The first gap of a non-separable three-dimensional optical lattice, without searching the zone

An atom in the infinite continuum has H = −(∂x² + 1.5∂y² + ∂z²) + V, of period 2π in each coordinate, with

V = −2.5 C₁ − 1.5 C₂ − 2 C₃ − 0.8 C₄ + 0.8 C₅ − 0.6 C₆
C₁ = cos x
C₂ = cos y
C₃ = cos z
C₄ = cos x cos z
C₅ = cos 2y
C₆ = cos y cos z

All quantities are dimensionless, and Eₙ(k) is the nth Bloch level. Bound Δ = min E₂(k) − max E₁(k).

Bounds are rounded outwards (lower ones down, upper ones up). Percentages and bounds on Δ come from the printed numbers.

First compare with separable potentials. For factors in [−1, 1], a product falls short of 1 by at most the sum of their shortfalls, and is at most the mean of their squares. Both bounds are exact at the origin:

−1 + cos x + cos z ≤ C₄ ≤ 1/2 + (1/4) cos 2x + (1/4) cos 2z
−1 + cos y + cos z ≤ C₆ ≤ 1/2 + (1/4) cos 2y + (1/4) cos 2z
V ≥ V₋ = −0.7 − 2.5 cos x − 0.2 cos 2x − 1.5 cos y + 0.65 cos 2y − 2 cos z − 0.35 cos 2z
V ≤ V₊ = 1.4 − 3.3 cos x − 2.1 cos y + 0.8 cos 2y − 3.4 cos z

Their bands are sums of one-dimensional bands, whose edges are periodic or antiperiodic levels. Leaving out the constants:

axis | V₋: band 1 starts above | V₋: band 2 starts above | V₊: band 1 ends below
x | −1.527 | 0.535 | −2.081
y | −0.490 | 0.693 | −0.782
z | −1.194 | 0.702 | −2.161

So E₁ ≤ 1.4 − 2.081 − 0.782 − 2.161 = −3.624 and, exciting along y, E₂ ≥ −0.7 − 1.527 + 0.693 − 1.194 = −2.728. That proves Δ ≥ 0.896.

Next put walls at x, y, z = ±π. Every Bloch state is allowed by free (Neumann) walls, and every state within hard (Dirichlet) walls obeys any Bloch condition. So at all k, E₂ is at least the second free level N₂, and E₁ at most the first hard level D₁. The box's states separate by parity. Term by term V ≥ −(2.5×1 + 1.5×1 + 2×1 + 0.8×1 + 0.8×1 + 0.6×1) = −8.2, and subdividing the cell proves V ≥ v = −6.79.

The factor cosⁿ(x/2) vanishes on the walls, and has ⟨−∂x²⟩ = n²/(8n − 4) and ⟨cos hx⟩ = n!²/[(n − h)!(n + h)!]. The product with n = 4, 2 and 4 has kinetic energy 4/7 + 1/2 + 4/7, and ⟨C₁⟩ = 4/5, ⟨C₂⟩ = 2/3, ⟨C₃⟩ = 4/5, ⟨C₄⟩ = 16/25, ⟨C₅⟩ = 1/6 and ⟨C₆⟩ = 8/15. So D₁ ≤ −3.655, which with the bound from V₋ gives Δ ≥ 0.927.

N₂ is the least of the second all-even free level and the other parities' lowest ones.

In large bases of sines and cosines, Ritz's method and a Schur complement, with V ≥ −6.79 on the omitted functions, give:

walls | first function | its energy | lowest level | second level
free | 1 | 0 | [−3.743, −3.742] | [−0.724, −0.723]
free | sin(z/2) | 1.25 | [−1.613, −1.612] | –
free | sin(y/2) | 1.125 | [−2.35007, −2.35006] | –
free | sin(x/2) | 1.5 | [−1.542, −1.541] | –
free | sin(y/2) sin(z/2) | 2.225 | [−0.379, −0.378] | –
free | sin(x/2) sin(z/2) | 2.55 | [0.420, 0.421] | –
free | sin(x/2) sin(y/2) | 2.625 | [−0.156, −0.155] | –
free | sin(x/2) sin(y/2) sin(z/2) | 3.525 | [1.630, 1.631] | –
hard | cos(x/2) cos(y/2) cos(z/2) | −2.475 | [−3.70187, −3.70186] | –

So N₂ ≥ −2.35007, from the sin(y/2) level, D₁ ≤ −3.70186, and Δ ≥ 1.35179. Conversely, E₂ ≤ −2.35006 at k = (0, 1/2, 0) and E₁ ≥ −3.70187 at (1/2, 1/2, 1/2), so Δ ≤ 1.35181. Reflected in the walls, a box's states are Bloch states, and here the walls lose nothing within the precision. Smaller bases, with at least one function for each level, fall short of that upper bound on Δ as follows.

kinetic energy up to | free functions | N₂ ≥ | D₁ ≤ | Δ ≥ | relative shortfall | time
1 | 10 | −6.11 | −2.47 | −3.64 | 369% | 0.1 s
2.5 | 28 | −4.76 | −2.47 | −2.29 | 269% | 0.3 s
5 | 65 | −3.58 | −3.58 | 0.00 | 100% | 59 ms
10 | 158 | −2.361 | −3.696 | 1.335 | 1.2% | 64 ms
20 | 400 | −2.35023 | −3.70173 | 1.35150 | 0.023% | 0.1 s
40 | 1050 | −2.35007 | −3.70186 | 1.35179 | 0.0015% | 0.4 s

Moving one pair of walls to 0 and 2π gives N₂ ≥ −3.741 and D₁ ≤ −1.501 for x; N₂ ≥ −3.705 and D₁ ≤ −2.346 for y; N₂ ≥ −3.741 and D₁ ≤ −1.558 for z. Each of these fails to separate the bands.